Certifying the spin gap of a C₉H₇ radical with one square and one hexagon in the Pariser–Parr–Pople model

The molecule is C₉H₇, with the SMILES [CH2]c1ccc2c(c1)C=C2. Its nine carbons, numbered in that order, have one π orbital each, and the 10 bonds are 1–2–…–7, 8–9, 2–7, 5–9 and 6–8. The Hamiltonian is H = −t Σ hᵢⱼ + U Σ nᵢ↑nᵢ↓ + Σ Vᵢⱼ(nᵢ − 1)(nⱼ − 1), where hᵢⱼ = Σσ (c†ᵢσ cⱼσ + h.c.) hops along a bond. Here t = 2.4 eV and U = 11.26 eV. The geometry is idealized as flat, with bonds of 1.4 Å, regular rings and radial bonds from the rings. The last sum has each pair of atoms once. At r Å apart, Vᵢⱼ is Ohno's form U/√(1 + (Ur/14.4)²) rounded to 0.01 eV, which at the shortest distances gives 7.59 eV at 1.40 Å, 6.11 eV at 1.98 Å and 5.25 eV at 2.425 Å.

For nine π electrons in this finite lattice model, E(S) is the lowest energy with total spin S. Which spin lies lowest, and by how much?

Bounds are rounded outwards (lower ones down, upper ones up). Gaps and percentages come from the rounded numbers.

The Hückel levels are ±5.718, ±4.048, ±2.723, ±1.053 and 0 eV, so nine free electrons leave an open shell, with one in the orbital at 0 eV. That level is spanned by |1⟩ − |3⟩ + |5⟩ − |8⟩. Atoms 1, 3, 5, 7 and 8 form one sublattice, against four in the other, so Ovchinnikov's rule suggests S = 1/2. The table has the first four of the five possible spins.

S | multiplets | free electrons | E(S) ≤ (numerical eigenvector)
1/2 | 8,820 | −27.08 | −19.435
3/2 | 5,760 | −24.98 | −17.982
5/2 | 1,215 | −19.53 | −13.994
7/2 | 80 | −11.44 | −7.942

The trial states suggest Δ = E(3/2) − E(1/2) ≈ 1.453 eV, but a positive lower bound on Δ needs a lower bound on E(3/2) above −19.435 eV. We minimize ⟨H⟩ over moments for which ⟨A†B⟩ is a positive semidefinite matrix, and verify the dual solution in interval arithmetic. The sector enters as ⟨A†Z⟩ = 0 for Z = Σnᵢ − 9 and the total Sᶻ − S and S⁺, which annihilate a multiplet's top state. Moments are averaged over particle–hole conjugation. Rung 0 draws A and B from 1, cᵢσ, nᵢ, nᵢ↑nᵢ↓, cᵢ↑cᵢ↓ and the spins Sᵢ, and each later rung adds a family, all together with adjoints, spin-rotated images and i ↔ j.

rung | added | moments | seconds | E(1/2) ≥ | E(3/2) ≥ | Δ ≥ | Δ ≤
0 | – | 306 and 306 | 0.2 | −27.083 | −24.977 | −5.542 | 9.101
1 | nᵢ↓cᵢ↑ on the 9 atoms | 414 and 414 | 0.3 | −23.198 | −21.553 | −2.118 | 5.216
2 | c†c and cc on all 36 pairs (the D, Q and G conditions) | 2808 and 2808 | 40 | −19.733 | −18.177 | 1.258 | 1.751
3 | Sᶻᵢcⱼ↑ + S⁻ᵢcⱼ↓ on the 10 bonds | 3114 and 3114 | 43 | −19.729 | −18.176 | 1.259 | 1.747
4 | nᵢcⱼ↑ on the 10 bonds | 3694 and 3694 | 59 | −19.701 | −18.168 | 1.267 | 1.719

Rung 2 is the first to prove Δ > 0, and the last bracket is 31% as wide as the expected gap. For the other spins, rung 1 without the condition on S⁺ gives E(S) ≥ −16.897 eV for all S ≥ 5/2. So the ground state is a doublet, as the sublattice count suggested, and these bounds put every other spin at least 1.267 eV higher. The differences of each rung's two lower bounds, 1.645, 1.556, 1.553 and 1.533 eV from rung 1 on, are only estimates. At rung 1, a rotation-invariant mixture with only ⟨S²⟩ ≥ 15/4 has 225 moments and gives E(3/2) ≥ −23.394 eV, a loss of 1.841 eV. Keeping Sᶻ = 3/2 but dropping the condition on S⁺ gives −21.553 eV, with no loss at these digits.

Some uncertified moments at rung 4, beside the trial states', are:

moment | S = 1/2, optimum | S = 1/2, trial | S = 3/2, optimum | S = 3/2, trial
⟨Sᶻ₁⟩ | 0.234 | 0.238 | 0.386 | 0.389
⟨Sᶻ₂⟩ | −0.050 | −0.053 | −0.013 | −0.021
⟨Sᶻ₃⟩ | 0.143 | 0.147 | 0.138 | 0.136
⟨Sᶻ₄⟩ | −0.052 | −0.057 | 0.001 | −0.010
⟨Sᶻ₅⟩ | 0.139 | 0.147 | 0.133 | 0.136
⟨Sᶻ₆⟩ | −0.039 | −0.042 | 0.115 | 0.115
⟨Sᶻ₇⟩ | 0.044 | 0.047 | 0.162 | 0.168
⟨Sᶻ₈⟩ | 0.148 | 0.141 | 0.266 | 0.267
⟨h₁₂⟩ | 1.251 | 1.273 | 0.909 | 0.918
⟨h₂₃⟩ | 0.998 | 1.000 | 0.987 | 0.980
⟨h₂₇⟩ | 0.884 | 0.868 | 1.215 | 1.238
⟨h₃₄⟩ | 1.265 | 1.275 | 1.300 | 1.329
⟨h₄₅⟩ | 1.216 | 1.231 | 1.124 | 1.135
⟨h₅₆⟩ | 0.830 | 0.829 | 0.756 | 0.772
⟨h₅₉⟩ | 0.668 | 0.645 | 0.880 | 0.869
⟨h₆₇⟩ | 1.444 | 1.480 | 0.907 | 0.889
electrons per orbital at −2.723 | 1.919 | 1.926 | 1.906 | 1.918
electrons per orbital at −1.053 | 1.764 | 1.778 | 1.030 | 1.024
electrons per orbital at 0.000 | 1.000 | 1.000 | 1.000 | 1.000
electrons per orbital at 1.053 | 0.235 | 0.222 | 0.970 | 0.976
electrons per orbital at 2.723 | 0.081 | 0.074 | 0.094 | 0.082

For the plain Hubbard model on the same graph, in units of t, the first rungs give these lower bounds on Δ.

model | E(1/2) ≤ | E(3/2) ≤ | difference | rung 1 | rung 2
Hubbard, U = 1t | −9.278 | −8.617 | 0.661 | 0.553 | 0.644
Hubbard, U = 2t | −7.635 | −7.093 | 0.542 | 0.210 | 0.469
Hubbard, U = 4t | −5.324 | −4.872 | 0.452 | −0.245 | 0.209